Frustrating spins 1/2 on a polyhedron of 8 triangles and 2 quadrilaterals

All 8 sites have spin s = 1/2. H = Σ J Sᵢ·Sⱼ over 16 bonds:
J = 2 on 1–2, 1–7, 2–3, 2–4, 2–8, 3–6, 4–6, 4–7, 6–8, 7–8
J = 1 on 5–6, 5–7
J = x on 1–4, 3–4, 4–5, 6–7
As x rises from 0, bound the first point x* at which the ground state's total spin changes.

Bounds are rounded outwards (lower ones down, upper ones up), and the intercepts and slopes of the states' lines are rounded up. Percentages come from the printed bounds.

Write H = A + xB. For x ≤ 0, Lieb–Mattis applies to the sublattices {1,3,4,5,8} and {2,6,7}, of spins 5×1/2 = 5/2 and 3×1/2 = 3/2, so S = 1. Let E be the lowest energy with S = 1, and F that of the other 4 sectors. Certified diagonalization (<0.1 s) gives, at x = 0:
S | multiplets | energy ≥ | slope ⟨B⟩ ≤
0 | 14 | −7.375 | 0.362
1 | 28 | −8.180 | 0.901
2 | 20 | −5.271 | 0.891
3 | 7 | −0.766 | 0.914
4 | 1 | 5.499 | 1.001

Split B into solvable pieces, with S(…) summing spins:
  S₄·S(1,3,5) ≥ −(1/2)×(3/2 + 1) = −1.25
  S₆·S₇ ≥ −(1/2)×(1/2 + 1) = −0.75
So B ≥ −1.25 − 0.75 = −2. By Weyl, F ≥ −7.375 − 2x while E's state at x = 0 gives E ≤ −8.179 + 0.901x, so x* ≥ 0.804/2.901 ≥ 0.277.

E and F are concave, so they lie above their chords and below their states' lines ⟨A⟩ + x⟨B⟩. The spin holds while one of E's lines is under F's chords, and has changed once one of F's lines is under E's chords. A coarse scan first finds the spin changed at x = 1.5, so start there.
x = 1.5: E ≥ −6.956 with line −7.909 + 0.637x, and F ≥ −7.291 (S = 0) with line −6.539 − 0.5x.
  −8.179 + 0.901x minus F's chord is −0.804 at 0 and 0.4635 at 1.5, so x* ≥ 1.5×0.804/1.2675 ≥ 0.95.
  −6.539 − 0.5x minus E's chord is 1.641 at 0 and −0.333 at 1.5, so x* ≤ 1.5×1.641/1.974 ≤ 1.25.
x = 1.1: E ≥ −7.242 with line −8.094 + 0.776x, and F ≥ −7.166 (S = 0) with line −7.03 − 0.122x.
  [0, 1.1] is safe: at worst, at 1.1, −7.240 < −7.166.
  −8.094 + 0.776x minus F's chord is −0.0744 at 1.1 and 0.361 at 1.5, so x* ≥ 1.1 + 0.4×0.0744/0.4354 ≥ 1.168.
  −7.03 − 0.122x minus E's chord is 0.0778 at 1.1 and −0.257 at 1.5, so x* ≤ 1.1 + 0.4×0.0778/0.3348 ≤ 1.193.
x = 1.2: E ≥ −7.1656 with line −8.0658 + 0.7504x, and F ≥ −7.1821 (S = 0) with line −6.9238 − 0.2152x.
  −8.0658 + 0.7504x minus F's chord is −0.07436 at 1.1 and 0.01678 at 1.2, so x* ≥ 1.1 + 0.1×0.07436/0.09114 ≥ 1.1815.
  −6.9238 − 0.2152x minus E's chord is 0.08148 at 1.1 and −0.01644 at 1.2, so x* ≤ 1.1 + 0.1×0.08148/0.09792 ≤ 1.1833.

So 1.1815 ≤ x* ≤ 1.1833. The width is 0.15% of the lower end, and Weyl's bound reached 23% of that end. To first order in x, S = 0 would cross at (−7.375 + 8.18)/(0.901 − 0.362) ≈ 1.49. Classical spins start to cant near 1.15. Further diagonalization finds a ground state with S = 0 at x = 1.19, 1.5, 2 and 3; S = 1 at x = 5 and 10.